A one-dimensional cluster ABCD with contact forces

The real line holds one particle A of mass 1, one particle B of mass 1, one particle C of mass 1 and one particle D of mass 1. H = Σpᵢ²/2mᵢ + Σgᵢⱼδ(xᵢ − xⱼ) over six pairs (ħ = 1), where g(AB) = 2, g(AC) = −1, g(AD) = −2, g(BC) = −2, g(BD) = −4 and g(CD) = 1. Is ABCD stable, and where is the bottom E of its spectrum?

Decimal bounds, including those on the margin of stability, are rounded outwards (lower ones down, upper ones up). Percentages come from the printed bounds.

A pair of reduced mass μ has the cusp exp(−κ|x|), with κ = −μg: κ(AB) = −2 × 1/2 = −1, κ(AC) = 1 × 1/2 = 1/2, κ(AD) = 2 × 1/2 = 1, κ(BC) = 2 × 1/2 = 1, κ(BD) = 4 × 1/2 = 2 and κ(CD) = −1 × 1/2 = −1/2. So AC is bound at −½ × 1/2 × 1 = −1/4, AD is bound at −½ × 1 × 2 = −1, BC is bound at −½ × 1 × 2 = −1 and BD is bound at −½ × 2 × 4 = −4.

Hall–Post: the internal kinetic energy is the sum of the pairs' relative ones with weights (mᵢ + mⱼ)/4, and each weight divides that pair's energy. Dropping the AB and CD repulsion leaves E ≥ −(1/4)/(1/2) − 1/(1/2) − 1/(1/2) − 4/(1/2) = −25/2 = −12.5000.

Barta: E is at least the least Hψ/ψ of any positive ψ. The product ψ of the six cusps cancels every δ, and decays in each gap at the rate a = Σκ of the pairs spanning it. With vᵢ = −∂ᵢ ln ψ/mᵢ, the twelve orderings up to reflection have
ordering | a | v | Hψ/ψ = −Σ½mv² | probability
ABCD | 1/2, 9/2, 5/2 | −1/2, −4, 2, 5/2 | −53/4 | 1/55
ABDC | 1/2, 9/2, 1 | −1/2, −4, 7/2, 1 | −59/4 | 1/22
ACBD | 1/2, 1/2, 5/2 | −1/2, 0, −2, 5/2 | −21/4 | 9/55
ACDB | 1/2, 1/2, 2 | −1/2, 0, −3/2, 2 | −13/4 | 9/44
ADBC | 1/2, 1, 1 | −1/2, −1/2, 0, 1 | −3/4 | 9/44
ADCB | 1/2, 1, 2 | −1/2, −1/2, −1, 2 | −11/4 | 9/88
BACD | 2, 9/2, 5/2 | −2, −5/2, 2, 5/2 | −41/4 | 1/220
BADC | 2, 9/2, 1 | −2, −5/2, 7/2, 1 | −47/4 | 1/88
BCAD | 2, 1, 5/2 | −2, 1, −3/2, 5/2 | −27/4 | 9/440
BDAC | 2, 1/2, 1 | −2, 3/2, −1/2, 1 | −15/4 | 9/88
CABD | 1, 1/2, 5/2 | −1, 1/2, −2, 5/2 | −23/4 | 9/110
CBAD | 1, 1, 5/2 | −1, 0, −3/2, 5/2 | −19/4 | 9/220
The least value, in ABDC, proves E ≥ −59/4 = −14.7500. The probabilities go as 1/Πa, and averaging gives E ≤ −233/55 ≤ −4.2363.

The v need not be a gradient. Squaring ∂ᵢ + mᵢvᵢ proves E ≥ −max Σ½mv² whenever the separation speeds of two neighbours, before and after their exchange, add up to at least −2g: −4 for AB, 2 for AC, 4 for AD, 4 for BC, 8 for BD and −2 for CD. The optimum rounds to this, with v reversed and negated in mirror images.
ordering | v | Σ½mv²
ABCD | −0.17, −2.62, 1.58, 1.21 | 5.4269
ABDC | −0.18, −2.46, 2.13, 0.5 | 5.43545
ACBD | −1.12, −0.76, −0.96, 2.84 | 5.4096
ACDB | −1.13, −0.11, −1.48, 2.72 | 5.4389
ADBC | −1.49, −1.79, 1.62, 1.67 | 5.41875
ADCB | −1.17, −0.51, −1.14, 2.81 | 5.41235
BACD | −0.78, −2.33, 1.59, 1.52 | 5.4379
BADC | −0.51, −2.23, 2.33, 0.4 | 5.41095
BCAD | −1.98, 0.82, −1.1, 2.24 | 5.4102
BDAC | −2.79, 0.98, 0.42, 1.4 | 5.44045
CABD | −1.19, 0.45, −1.75, 2.48 | 5.41575
CBAD | −1.08, 0.12, −1.68, 2.62 | 5.4338
In ABDC, for instance, AB has −2.28 − 1.72 = −4 with BADC, BD has 4.59 + 3.41 = 8 with ADBC and DC has −1.63 − 0.37 = −2 with ABCD. Hence E ≥ −5.44045.

For an upper bound, let the rate in a gap depend freely on the two groups that it separates: a = 0.86 for A–BCD, 2.4 for B–ACD, 1.2 for C–ABD, 2.5 for D–ABC, 3.8 for AB–CD, 1 for AC–BD and 2 for AD–BC.
ordering | probability | v | Σ½mv² | contacts Σga
ABCD | 0.0392 | −0.86, −2.94, 1.3, 2.5 | 8.662 | 1.72 − 7.6 + 2.5 = −3.38
ABDC | 0.0817 | −0.86, −2.94, 2.6, 1.2 | 8.792 | 1.72 − 15.2 + 1.2 = −12.28
ACBD | 0.1491 | −0.86, −0.14, −1.5, 2.5 | 4.630 | −0.86 − 2 − 10 = −12.86
ACDB | 0.1553 | −0.86, −0.14, −1.4, 2.4 | 4.240 | −0.86 + 1 − 9.6 = −9.46
ADBC | 0.1553 | −0.86, −1.14, 0.8, 1.2 | 2.060 | −1.72 − 8 − 2.4 = −12.12
ADCB | 0.0777 | −0.86, −1.14, −0.4, 2.4 | 3.980 | −1.72 + 2 − 4.8 = −4.52
BACD | 0.0141 | −2.4, −1.4, 1.3, 2.5 | 7.830 | 4.8 − 3.8 + 2.5 = 3.5
BADC | 0.0293 | −2.4, −1.4, 2.6, 1.2 | 7.960 | 4.8 − 7.6 + 1.2 = −1.6
BCAD | 0.0267 | −2.4, 0.4, −0.5, 2.5 | 6.210 | −4.8 − 2 − 5 = −11.8
BDAC | 0.1113 | −2.4, 1.4, −0.2, 1.2 | 4.600 | −9.6 − 2 − 1.2 = −12.8
CABD | 0.1069 | −1.2, 0.2, −1.5, 2.5 | 4.990 | −1.2 + 2 − 10 = −9.2
CBAD | 0.0534 | −1.2, −0.8, −0.5, 2.5 | 4.290 | −2.4 + 4 − 5 = −3.4
The unrounded entries give E ≤ −4.8390, and sums of 3, 8 and 24 such functions give −4.8977, −4.9797 and −5.0137 (1.3 s).

Against E ≤ −5.0137, relative gaps are 149% for Hall–Post, 194% for Barta and 8.2% for the unrounded v, whose bound is −5.4249 (30 ms). Dropping the AB repulsion lowers that to −6.483. Dropping the CD repulsion lowers that to −6.063. Uncertified, the optimum's multipliers (and the trial state) give probability 0.130 (0.156) to ADBC, 0.099 (0.142) to ACBD and 0.104 (0.129) to ACDB, the trial state's three likeliest orderings, while ⟨δ⟩ is 0.22 (0.39) for AB, 0.55 (0.59) for AC, 0.87 (0.70) for AD, 0.96 (0.87) for BC, 1.88 (1.92) for BD and 0.46 (0.57) for CD.

The same bound on the fragments gives thresholds of at least −4.6819 for A + BCD, at least −4.4730 for C + ABD, −17/4 for AC + BD, −2 for AD + BC, at least −1.1183 for B + ACD, at least −1.1177 for D + ABC and 0 for AB + CD. So ABCD is stable, by at least 0.3318, or about 6.6% of |E|.